Using the spin of an open shell in a 2-RDM bound: 6 electrons in 6 orbitals of dicarbon monoxide

Dicarbon monoxide (C₂O, SMILES [C]=C=O, with its heavy atoms numbered from the left). It lies along z. Bond lengths in Å: C1–C2 1.32; C2–O 1.16. We keep 6 electrons in 6 localized ROHF/def2-SVP orbitals of the triplet, and freeze the other 14. Filled in the mean field: 1 = σ(C1–C2), 2 = πx(C2–O). Half filled: 3 = px(C1) + px(C2) − px(O), 4 = py(C1) + py(C2) − py(O). Empty: 5 = πx*(C1–C2–O), 6 = σ*(C1–C2).

H = Σ h_pq E_pq + ½ Σ (pq|rs)(E_pq E_rs − δ_qr E_ps), where E_pq = a_p†a_q + b_p†b_q, and a and b annihilate up and down electrons. Our bounds are for this finite model, defined by these rounded integrals, with h_pq = h_qp, (pq|rs) = (qp|rs) = (rs|pq) and all others zero. All energies are in millihartree.
h11 = −3464, h22 = −2615, h33 = −2410, h44 = −2442, h55 = −2265, h66 = −2013, h16 = 85, h23 = −117, h25 = 143, h35 = 133
(11|11) = 773, (11|22) = 358, (11|33) = 505, (11|44) = 505, (11|55) = 506, (11|66) = 692, (22|22) = 620, (22|33) = 338, (22|44) = 324, (22|55) = 436, (22|66) = 340, (33|33) = 453, (33|44) = 417, (33|55) = 434, (33|66) = 500, (44|44) = 453, (44|55) = 407, (44|66) = 500, (55|55) = 492, (55|66) = 505, (66|66) = 690
(12|12) = 14, (13|13) = 63, (14|14) = 63, (15|15) = 27, (16|16) = 140, (23|23) = 67, (24|24) = 6, (25|25) = 90, (26|26) = 7, (34|34) = 18, (35|35) = 120, (36|36) = 30, (45|45) = 10, (46|46) = 30, (56|56) = 38
(11|16) = −22, (11|23) = 83, (11|25) = −81, (11|35) = 5, (22|16) = −61, (22|23) = −94, (22|25) = 60, (22|35) = −128, (33|16) = 33, (33|23) = 38, (33|25) = −18, (33|35) = 49, (44|16) = 33, (44|23) = 33, (44|25) = −18, (44|35) = 39, (55|16) = −34, (55|23) = 22, (55|25) = −40, (55|35) = −27, (66|16) = 15, (66|23) = 76, (66|25) = −69, (66|35) = 40
(12|13) = 26, (12|15) = −13, (12|26) = −7, (12|36) = −2, (12|56) = 20, (13|15) = −13, (13|26) = −8, (13|36) = 14, (13|56) = 43, (14|46) = 14, (15|26) = 13, (15|36) = 22, (15|56) = −14, (16|25) = 38, (16|35) = 91, (23|25) = −67, (23|35) = 35, (24|34) = 3, (24|45) = 1, (25|35) = 4, (26|36) = 9, (26|56) = −9, (34|45) = 5, (36|56) = 6

How cheaply can we narrow the window on the energy E of the lowest triplet, and how much comes from its spin alone? The variational 2-RDM (two-electron reduced density matrix) lower bound, or bootstrap, is a semidefinite program. Its unknowns are the one- and two-body moments (expectation values), and it minimizes ⟨H⟩ under conditions that the true state meets. The moments that it finds, the minimizer, need not be those of any state. They can be taken real, and averaged over spin rotations and the changes of orbitals' signs that leave H unchanged. For an open shell, averaging over rotations makes the program smaller but the bound weaker. We start with the sum rules ⟨N⟩ = 6, ⟨E_pq N⟩ = 6⟨E_pq⟩ and ⟨S²⟩ = 2, and with ⟨O†O⟩ ≥ 0 for every O that removes two electrons (the P condition), adds two (Q) or moves one (G). Our plan from the start is to take the state with Sz = S in place of the average over rotations. In the first step we compare that with some cheap conditions, and then we set a target for the gap. At each later step we try further conditions, going on to larger ones, up to a limit, if none gains much. We shortlist them by their results, and from that list keep the cheapest that meets the target, or else the cheapest that gains at least two thirds as much as the best.

For orbital 1, say, α1 = a1†a1, β1 = b1†b1, α1′ = 1 − α1, n1 = E11, m1 = 2 − n1, q1 = n1 − 1, S1 is its spin, and z1 and s1 project on zero and single occupation. A configuration lists the number of electrons in each orbital. The upper bound comes from a trial state, here the lowest triplet eigenvector, at −10700.350. Its main configurations, with their weights rounded down, are 221100 97.2%, 201120 0.55%, 211110 0.54%, 212100 0.45%, 202110 0.42%, 120111 0.35%. Numbers are computed in floating point unless they are called proved. Proved bounds are rounded outwards. Unproved energies and gains can be off by 1 in their last digit, as we round them so that they add up. Working uses the printed numbers, an expectation value given without working uses the unrounded moments, and a 0 may be a small number rounded.

Step 1. P, Q and G give −10709.537, which leaves a gap of 9.187. We show a few of the moments, rounded, in units of 10⁻⁴. We mostly pick ones that differ a lot from the trial state's, or that a test below depends on.
moment | meaning | trial state | minimizer
q3 | excess electrons in orbital 3 | 52 | 148
s4 | orbital 4 singly occupied | 10000 | 9899
z2 | πx(C2–O) empty | 98 | 141
S2·S4 | spin correlation of πx(C2–O) and orbital 4 | 23 | 70
S4·S5 | spin correlation of orbital 4 and πx*(C1–C2–O) | 20 | 52
E52 | an electron from πx(C2–O) to πx*(C1–C2–O) | −211 | −213
E61E53 | electrons from σ(C1–C2) to σ*(C1–C2) and from orbital 3 to πx*(C1–C2–O) | −822 | −1084
Against the trial state, the minimizer changes the terms of H that move no electrons by +12.86. Among the others, it saves most on moving two electrons from σ(C1–C2) and orbital 3 to πx*(C1–C2–O) and σ*(C1–C2) (−5.80), then an electron from πx(C2–O) to πx*(C1–C2–O) (−2.39), then a pair from σ(C1–C2) to σ*(C1–C2) (−2.06).

In this step we search separately for inequalities that involve the total spin, and reserve up to two numbered tests for them, even if other kinds of test promise more. To find the other numbered tests, we scan thousands of simple inequalities at the minimizer, and pick a few that it breaks, favouring short ones with a large estimated gain. For contrast, we sometimes add one that it meets.

(1) While orbital 4 holds one electron, the other orbitals have spin ½ or 3/2, to make 1 in all. Then S4·S = ½(S² + S4² − (S − S4)²) is 1 or −½. So S4·S ≤ s4.
⟨S4·S⟩ = ⟨¾ s4 + S1·S4 + S2·S4 + S3·S4 + S4·S5 + S4·S6⟩ = ¾(9899) + 21 + 70 + 2456 + 52 + 22 ≈ 10045
⟨s4 − S4·S⟩ = 9899 − 10045 = −146, which is impossible. The trial state gives 2.8.

(2) Let T = S1 + S4, the spin of σ(C1–C2) and orbital 4, and R = S − T. They must couple to spin 1, so T·S = ½(S² + T² − R²) is 0 if T² = 0, and otherwise has these ranges: T² = ¾, −½ to 1; T² = 2, −1 to 2. So 2 + 4 T² − 5 T·S ≥ 0.
⟨T²⟩ = ⟨¾ s1 + ¾ s4 + 2 S1·S4⟩ = ¾(46) + ¾(9899) + 2(21) ≈ 7501
⟨T·R⟩ = ⟨S1·S2 + S1·S3 + S1·S5 + S1·S6 + S2·S4 + S3·S4 + S4·S5 + S4·S6⟩ = −10 + (−6) + 24 + (−39) + 70 + 2456 + 52 + 22 = 2569
With T·S = T² + T·R, ⟨2 + 4 T² − 5 T·S⟩ = ⟨2 − T² − 5 T·R⟩ = 20000 − 7501 − 5(2569) = −346, which is impossible. The trial state gives 107.

(3) The spin of orbital 4 can couple to πx(C2–O) only while that holds one electron, and S2·S4 is −¾ in a singlet and ¼ in a triplet. So S2·S4 ≤ ¼ s2.
⟨¼ s2 − S2·S4⟩ = ¼(111) − 70 ≈ −42, which is impossible. The trial state gives 4.7.

Erdahl's T2 condition is ⟨O†O + OO†⟩ ≥ 0 for any sum O of products of a creator followed by two annihilators. The three-body terms cancel. T2′ extends T2 by letting each of its two squares add its own single annihilators, on any of the same orbitals, to O. Three sets in braces give the orbitals for each of O's three factors. Doublet or quartet limits O to that spin. We can ask that a few orbitals have a positive reduced density matrix, with only the electron numbers and spins that the other orbitals can complete. Its higher moments are new unknowns, shared with any other condition on those orbitals.
A condition's cost is its number of Lagrange multipliers: one for an equation or inequality, and r(r + 1)/2 for each spin block with r rows, which makes 2034 for P, Q and G. Its least eigenvalue is that of its matrix at the current minimizer, in the moments' units, with a row for each distinct product of operators. Its gain is the rise in the bound when we add it and solve again. A density matrix has a row for each allowed state. Higher moments are chosen to make the least eigenvalue as large as possible, even where kept conditions share them.
Instead of averaging over rotations, we can take the member |ψ⟩ of the multiplet with Sz = S. Its up and down moments are then separate unknowns, the sum rules say that N↑ − 4, N↓ − 2 and S₊ = Σ a_p†b_p annihilate it, and each block has one change in Sz instead of one spin.
To search for good orbitals for a type of condition, we estimate the gains of many choices, solve with up to three of the most promising, and list the best. Other candidates may just take the orbitals of a numbered test. In all we solve with 15 conditions, and list 9.
condition | cost | least eigenvalue | gain
(3) alone | 1 | – | 0.272
(1) for every choice of orbitals | 6 | – | 1.295
(2) for every choice of orbitals | 15 | – | 0.712
density matrix of {2,4} | 15 | −21 | 0.367
density matrix of {2,3,5} | 103 | −7.5 | 2.502
density matrices of {1,4,6}, {1,5,6} and {2,3,5} | 309 | −7.5 | 4.396
doublet T2 on {1,6}†{2,3,4}{3,4,5} | 406 | −39 | 2.028
T2′ on {1,2,5,6}†{2,3,5}{2,3,5} | 1159 | −82 | 2.938
P, Q and G for Sz = S | 5772 | – | 7.690
Taking Sz = S gains most in this table, but we put a low cap on the others' cost. Adding all of T1 instead, as defined below, would gain 7.768 at a cost of 2695. As planned, we take Sz = S from now on, and the gap falls to 1.497. We set a target of 0.15.

Step 2. The unit is now 10⁻⁵.
moment | meaning | trial state | minimizer
m1m2 | holes in σ(C1–C2) times holes in πx(C2–O) | 129 | 461
m1n6 | holes in σ(C1–C2) times electrons in σ*(C1–C2) | 1419 | 1674
α2 − β2 | spin density of πx(C2–O) | 963 | 1082
α3 − β3 | spin density of orbital 3 | 98075 | 97930
E61² | a pair from σ(C1–C2) to σ*(C1–C2) | −9469 | −10170

T1 is like T2, but for products of three annihilators. The negative eigenvalues of the whole T1 matrix, over spin orbitals, add up to −2251 in those units, with most weight on products of the orbitals 125 (11%), 156 (10%), 136 (8%) and 235 (7%). Those of T2 add up to −10682, led by 2†16 (4%), 5†16 (4%), 1†16 (4%) and 6†25 (4%).

(4) This tests the amplitude for moving two electrons from σ(C1–C2) to πx(C2–O) and πx*(C1–C2–O) with the T1 operators u = a1b1a6 and v = b2a5a6, writing (u,v) for ⟨u†v + vu†⟩.
(u,u) = ⟨α1β1α6 + α1′β1′α6′⟩ = ⟨α6 + α1′β1′ − α1′α6 − β1′α6⟩ = 520 + 323 − 464 − 367 = 12
(v,v) = ⟨β2α5α6 + β2′α5′α6′⟩ = ⟨β2′ − β2′α5 − β2′α6 + α5α6⟩ = 2165 − 1451 − 173 + 203 = 744
(u,v) = ⟨−a5†b2†b1a1⟩ = 198
For O = 4u − v, (O,O) = 16(12) + 744 − 8(198) = −648, which is impossible. The trial state gives 344. Mixing in 648/992 ≈ 65% of the trial state would repair it, so alone it can close at most that much of the gap.

(5) X = β3 + α6 + β6 − α1′ − β1′ takes integer values, so X(X − 1) ≥ 0.
⟨½X(X − 1)⟩ = ⟨α1′ + β1′ + α1′β1′ − α1′β3 − β1′β3 − α1′α6 − β1′α6 − α1′β6 − β1′β6 + β3α6 + β3β6 + α6β6⟩ = 480 + 623 + 323 − 78 − 92 − 464 − 367 − 291 − 552 + 67 + 41 + 280 = −30, which is impossible. The trial state gives 68. So alone it can close at most 30/98 ≈ 31% of the gap.

(6) W = 3 S1·S6 − 5 S1·S5 vanishes unless σ(C1–C2) has an unpaired electron. If only orbital 6 has one too, W ≥ −9/4, and if only 5 has, W ≥ −5/4. If both have, W is −½ in the quartet and −3 or 4 in the doublets. So W ≥ −3 s1.
⟨3 s1 + 3 S1·S6 − 5 S1·S5⟩ = 3(456) + 3(−248) − 5(117) = 39, so it holds. The trial state gives 253.

Spin-resolved P, Q and G count only the part of O|ψ⟩ whose spin equals its Sz = M ≥ 0. With O′ = [S₊, O] and O″ = [S₊, O′], its squared norm is ⟨O†O⟩ − ⟨O′†O′⟩/(2M + 2) + ⟨O″†O″⟩/(2(2M + 2)(2M + 3)).
We solve with 18 conditions, and list 12. From a long list like this one we also drop some at random, but never the best of all.
condition | cost | least eigenvalue | gain
(5) alone | 1 | – | 0.012
(4) alone | 1 | – | 0.064
(6) for every choice of orbitals | 120 | – | 0.000
T1 on {6}{1,2}{1,5} | 122 | −39 | 0.093
density matrix of {1,3,6} | 205 | – | 0.199
density matrix of {1,5,6} | 205 | – | 0.299
T2 on {1,6}†{2,5}{2,3,5} | 548 | −137 | 0.497
spin-resolved Q | 906 | −15 | 0.012
spin-resolved P | 906 | −38 | 0.035
T2′ on {2,3,4,5}†{1,6}{1,6} | 1076 | −76 | 0.237
T1 on {1,2,5}{1,2,5}{2,3,5,6} | 1178 | −107 | 0.787
spin-resolved G | 3960 | −41 | 0.176
We keep T1 on {1,2,5}{1,2,5}{2,3,5,6}, and the gap falls to 0.710.

Step 3.
moment | meaning | trial state | minimizer
m1m2 | holes in σ(C1–C2) times holes in πx(C2–O) | 129 | 342
m2q4 | holes in πx(C2–O) times excess electrons in orbital 4 | 0 | 76
α2 − β2 | spin density of πx(C2–O) | 963 | 1090
α3 − β3 | spin density of orbital 3 | 98075 | 97956
E61² | a pair from σ(C1–C2) to σ*(C1–C2) | −9469 | −9839

The negative eigenvalues of T1 add up to −1121, led by 136 (15%), 125 (8%), 156 (7%) and 236 (7%). Those of T2 add up to −5139, led by 1†16 (4%), 5†36 (4%), 6†16 (4%) and 2†16 (4%).

(7) X = α4 + β4 − β2′ takes integer values, so X(X − 1) ≥ 0.
⟨½X(X − 1)⟩ = ⟨β2′ − β2′α4 − β2′β4 + α4β4⟩ = 2162 − 2161 − 46 + 21 = −24, which is impossible. The trial state gives 0.

Braces limit O to some orbitals. A triangle inequality says that the probabilities of an occupation pattern on three spin orbitals and of its opposite have a nonnegative sum.
We solve with 14 conditions, and list 10.
condition | cost | least eigenvalue | gain
(7) alone | 1 | – | 0.020
density matrix of {1,5,6} | 205 | – | 0.116
T2′ on {3,4} | 216 | −4.7 | 0.001
all triangle inequalities | 880 | −24 | 0.021
T2 on {1,2,3,5}†{6}{1,2,6} | 884 | −38 | 0.073
spin-resolved P | 906 | −8.0 | 0.008
spin-resolved Q | 906 | −4.0 | 0.007
T2′ on {2,3,4,5}†{1,6}{1,6} | 1076 | −32 | 0.044
T1 on {1,6}{3,5}{1,2,3,5,6} | 1128 | −72 | 0.382
spin-resolved G | 3960 | −20 | 0.090
We keep T1 on {1,6}{3,5}{1,2,3,5,6}, and the gap falls to 0.328.

Step 4. The unit is now 10⁻⁴.
moment | meaning | trial state | minimizer
m1m2 | holes in σ(C1–C2) times holes in πx(C2–O) | 13 | 22
m1n6 | holes in σ(C1–C2) times electrons in σ*(C1–C2) | 142 | 148
α2 − β2 | spin density of πx(C2–O) | 96 | 103
α3 − β3 | spin density of orbital 3 | 9807 | 9800
E61² | a pair from σ(C1–C2) to σ*(C1–C2) | −947 | −962
Against the trial state, the minimizer changes the terms of H that move no electrons by +0.82. Among the others, it saves most on moving a pair from σ(C1–C2) to σ*(C1–C2) (−0.21), then an electron from σ(C1–C2) to σ*(C1–C2) (−0.19), then two electrons from σ(C1–C2) and orbital 3 to πx*(C1–C2–O) and σ*(C1–C2) (−0.15).

The negative eigenvalues of T1 add up to −36, led by 136 (11%), 116 (9%), 166 (8%) and 156 (6%). Those of T2 add up to −175, led by 1†16 (5%), 2†16 (5%), 5†16 (4%) and 6†16 (3%).

(8) This tests the amplitude for moving two electrons from σ(C1–C2) and σ*(C1–C2) to orbital 3 and πx*(C1–C2–O) with the T1 operators u = a1a6b6, v = a2b5a6, w = a3b3a6 and x = a3b5a6.
(u,u) = ⟨α1α6β6 + α1′α6′β6′⟩ = ⟨α1′ − α1′α6 − α1′β6 + α6β6⟩ = 1
(v,v) = ⟨α2β5α6 + α2′β5′α6′⟩ = ⟨α2′ − α2′β5 − α2′α6 + β5α6⟩ = 56
(w,w) = ⟨α3β3α6 + α3′β3′α6′⟩ = ⟨1 − α3 − β3 − α6 + α3β3 + α3α6 + β3α6⟩ = 25
(x,x) = ⟨α3β5α6 + α3′β5′α6′⟩ = ⟨1 − α3 − β5 − α6 + α3β5 + α3α6 + β5α6⟩ = 62
(u,v) = ⟨−a1†b6†b5a2⟩ = 3
(u,w) = ⟨−a1†b6†b3a3⟩ = −4
(u,x) = ⟨−a3†b5†b6a1⟩ = 8
(v,w) = ⟨a2†b5†b3a3⟩ = 6
(v,x) = ⟨−a3†a2 + a3†a2β5 + a3†a2α6⟩ = −29
(w,x) = ⟨−b5†b3 + b5†b3α3 + b5†b3α6⟩ = −7
For O = 6u − v + w − x, (O,O) = 36(1) + 56 + 25 + 62 − 12(3) + 12(−4) − 12(8) − 2(6) + 2(−29) − 2(−7) = −57, which is impossible. The trial state gives 11. So alone it can close at most 57/68 ≈ 84% of the gap.

We solve with 16 conditions, and list 12.
condition | cost | least eigenvalue | gain
(8) alone | 1 | – | 0.019
T1 on {6}{1,6}{2,3,5} | 168 | −1.7 | 0.039
density matrix of {1,2,6} | 205 | – | 0.029
density matrix of {1,5,6} | 205 | – | 0.026
T2′ on {3,4} | 216 | −0.79 | 0.002
T1 on {6}{1,2,3}{3,5,6} | 410 | −1.6 | 0.030
T2′ on {1,5}†{1,6}{1,5,6} | 854 | −0.66 | 0.004
spin-resolved Q | 906 | −0.27 | 0.003
spin-resolved P | 906 | −0.17 | 0.001
T2 on {1,2,5,6}†{1,6}{1,2,6} | 2136 | −1.2 | 0.009
T1 on {1,2,3,5,6} | 2660 | −3.5 | 0.200
spin-resolved G | 3960 | −0.95 | 0.028
We keep T1 on {1,2,3,5,6}, and the gap falls to 0.128.

That meets the target. All three spin-resolved conditions, in place of our additions, would leave 1.292. Leaving out each addition in turn would lose 0.000, 0.000 and 0.200. So T1 on {1,2,5}{1,2,5}{2,3,5,6}, the costliest that the target can spare, could now be dropped, which would save 1178 and leave a gap of 0.128. For comparison, P, Q and G for Sz = S would leave 0.108 with all of T1 at a cost of 8610, or 0.005 with all of T2′ at a cost of 109632.

For the conditions that we kept, the Lagrange multipliers write H as a constant plus terms with nonnegative expectation values (a sum-of-squares certificate, too long to print). Rounding them and the trial state, checking in exact arithmetic and rounding the result outwards proves −10700.478 ≤ E ≤ −10700.349.
Evaluating the certificate in the trial state shows where the remaining gap is, rounded so as to add up: 0.006 in P, 0.004 in Q, 0.090 in G, 0.001 in T1 on {1,6}{3,5}{1,2,3,5,6} and 0.027 in T1 on {1,2,3,5,6}. The other condition has under 0.001.